Weighted clusters for the spin-1/2 XY model in a field on the pendant-spin pyrochlore lattice, J = (1, 1), Δ = 0, h = 0.8

Spins 1/2 sit on the infinite pyrochlore lattice with one extra site hanging from every site. Its 3D cell has eight sites (A1 to A4, B1 to B4), and A2(0,−1,0) is A2 shifted by (0,−1,0) cells. Each cell's 16 bonds form two symmetry classes:
class 1, J₁ = 1: A1–A2, A1–A2(0,−1,0), A1–A3, A1–A3(−1,0,0), A1–A4, A1–A4(0,0,1), A2–A3, A2–A3(−1,1,0), A2–A4, A2–A4(0,1,1), A3–A4, A3–A4(1,0,1) (making a connected net)
class 2, J₂ = 1: A1–B3, A2–B2, A3–B4, A4–B1 (to the pendant sites, making dimers)
H = Σ J (SˣᵢSˣⱼ + SʸᵢSʸⱼ + Δ SᶻᵢSᶻⱼ) − h Σ Sᶻᵢ counts each bond once, with Δ = 0, h = 0.8 and ħ = 1. Bound the ground-state energy per site, e.

Bounds are rounded outwards (lower ones down, upper ones up), and the levels in the term-by-term sum down; a tiny safety margin can shift even round values. Gaps and percentages come from the printed numbers.

Let t₁, t₂ be the means of ⟨SˣSˣ + SʸSʸ⟩ over each class, z₁, z₂ those of ⟨SᶻSᶻ⟩ over each class and m(A), m(B) those of ⟨Sᶻ⟩ over each letter's sites. Then e = 1.5 t₁ + 0.5 t₂ − 0.4 m(A) − 0.4 m(B). Let each bond take the field (4/35)|J| from an A site and 0.8 |J| from a B site. One bond splits by its total Sᶻ, with levels −0.5, 0.5, −4/35, 4/35 in class 1; ±√(0.5² + (12/35)²), −16/35, 16/35 in class 2. Term by term, e ≥ −(3/2) × 0.5 − (1/2) × 0.6063 > −1.0532.

Any state bounds e from above. These repeat a unit along the given cell vectors, perhaps with commuting or disjoint gates on top, so that interval arithmetic can evaluate them on the infinite lattice.
optimized unit | repeated by | e ≤
eight unentangled spins | (1,0,0) (0,1,0) (0,0,1) | −0.4237
eight spins with 16 commuting gates exp(−iθSᶻSᶻ), one a bond, in local axes | (1,0,0) (0,1,0) (0,0,1) | −0.4413
one 16-site cluster | (1,0,0) (0,1,2) (0,1,0) | −0.4399
one 16-site cluster joined by two 4-site gates | (1,0,0) (1,−1,1) (0,1,1) | −0.4475

For Anderson's cluster bound, spread one cell's total couplings, 12 for t₁, 4 for t₂, 0 for z₁, 0 for z₂, −3.2 for m(A) and −3.2 for m(B), over the matching terms in a cluster, to make an operator W. Averaged over its symmetry copies, ⟨W⟩ = 8e in the ground state, so e ≥ λ/8 for its lowest eigenvalue λ. The weights can be tuned, and other terms added with weights that cancel over equivalent places, since neither changes that average. These are six of 38 clusters tried with tuned weights, each the best trade-off of bound and simplicity in its size range, except IV, picked as a weaker contrast:
I, a class-1 tetrahedron with one of its 16 neighbours: A1, A2, A3, A4, B2
II, A1 with six of its seven neighbours: A1, A2(0,−1,0), A3(−1,0,0), A4(0,0,1), A3, A4, B3
III, A1 with its seven neighbours: A1, B3, A2, A3, A4, A2(0,−1,0), A3(−1,0,0), A4(0,0,1)
IV, a class-1 tetrahedron with four of its 16 neighbours: A1, A2, A3, A4, B1, B2, B3, B4
V, a class-1 bond with its ten neighbours: A1, A2, A3, A4, B2, B3, A1(0,1,0), A2(0,−1,0), A3(−1,0,0), A4(0,0,1), A3(−1,1,0), A4(0,1,1)
VI, a class-1 bond with its ten neighbours and two further sites: A1, A2, A3, A4, B2, B3, A1(0,1,0), A2(0,−1,0), B1, B4, A3(−1,0,0), A4(0,0,1), A3(−1,1,0), A4(0,1,1)

The table has certified lower bounds on e, with the number of free weights in brackets. The gap is from a row's best bound to the best trial state's energy, relative to that energy's magnitude, 0.4475.
cluster | sites | bonds by class | equal weights | tuned weights | added pair terms | added three-site terms | gap | seconds
I | 5 | 6+1 | −0.5270 | −0.5141 (3) | none free | −0.5141 (6) | 15% | 0.2
II | 7 | 9+1 | −0.5506 | −0.4972 (13) | −0.4971 (19) | −0.4928 (69) | 10% | 0.7
III | 8 | 12+1 | −0.5341 | −0.4888 (3) | none free | −0.4888 (6) | 9.2% | 1
IV | 8 | 6+4 | −0.5018 | none free | none free | none free | 12% | 0.3
V | 12 | 18+2 | −0.5336 | −0.4812 (15) | −0.4799 (27) | −0.4745 (123)* | 6.0% | 48
VI | 14 | 18+4 | −0.4948 | −0.4768 (18) | −0.4758 (44) | not run | 6.3% | 18
A * marks a search that stopped early. On V, tuned weights close 61% of the gap from −0.5336, added pair terms 1.5% and added three-site terms 6.3%. The 7 sites of II beat the 8 of IV by 0.009.

Number the sites of III from 1 to 8. Each row's terms share its weight evenly.
for | terms | equal weight | mean in a ground state of that W | tuned weight
t₁ | 1–3, 1–4, 1–5, 1–6, 1–7, 1–8 | 6 | −0.136 | 7.18
t₁ | 3–4, 3–5, 4–5, 6–7, 6–8, 7–8 | 6 | 0.027 | 4.82
t₂ | 1–2 | 4 | −0.322 | 4
z₁ | 1–3, 1–4, 1–5, 1–6, 1–7, 1–8 | 0 | −0.107 | 0.92
z₁ | 3–4, 3–5, 4–5, 6–7, 6–8, 7–8 | 0 | 0.223 | −0.92
z₂ | 1–2 | 0 | −0.169 | 0
m(A) | 1 | −16/35 | −0.188 | −1.97
m(A) | 3, 4, 5, 6, 7, 8 | −96/35 | 0.473 | −1.23
m(B) | 2 | −3.2 | 0.349 | −3.2
Equal weights let m(A) be −0.188 on site 1 but 0.473 on the equivalent site 3. Tuning gives these two terms the weights −2.0 and −0.21, and both means become 0.149 in a mixture of the tuned W's lowest states. For total Sᶻ = −1, 0, 1, 2, 3, W's lowest levels are −3.4509, −3.7491, −3.9100, −3.8856, −3.9098, and no other sector goes below the least of them. With these rounded weights, interval Cholesky factorization proves W ≥ −3.9100, so e ≥ −0.4888.

The best lower bound is the table's entry for V with added three-site terms, whose certificate isn't printed. So −0.4745 ≤ e ≤ −0.4475, which is 0.0238 to 0.0508 below the unentangled state's −0.4237.
uncertified mean | optimum of cluster V | best trial state | difference × coefficient in e
t₁ | −0.1029 | −0.0846 | 0.0275
t₂ | −0.1627 | −0.1435 | 0.0096
z₁ | 0.0002 | 0.0217 | 0.0000
z₂ | 0.0488 | 0.0642 | 0.0000
m(A) | 0.1802 | 0.1976 | −0.0070
m(B) | 0.4166 | 0.4246 | −0.0032
The last column adds up to 0.0269, which differs from cluster V's gap of 0.0270 owing to rounding.

Retuning cluster V, without added terms, at other values of h gives these bounds, beside some of its uncertified means:
h | e ≥ | m(A) | m(B)
0.2 | −0.3628 | 0.02 | 0.11
0.4 | −0.3864 | 0.08 | 0.27
0.6 | −0.4291 | 0.13 | 0.36
1 | −0.5401 | 0.17 | 0.43
1.2 | −0.6014 | 0.19 | 0.45
1.6 | −0.8001 | 0.50 | 0.50
Used as a trial state at another h, the original ground state has energy e + (−0.5 m(A) − 0.5 m(B))(h − 0.8), which can't be below that row's bound. Since e ≤ −0.4475, h = 1.2 gives 0.5 m(A) + 0.5 m(B) ≤ (−0.6014 + 0.4475)/(−0.4) ≤ 0.385 and h = 0.4 gives 0.5 m(A) + 0.5 m(B) ≥ (−0.3864 + 0.4475)/0.4 ≥ 0.152.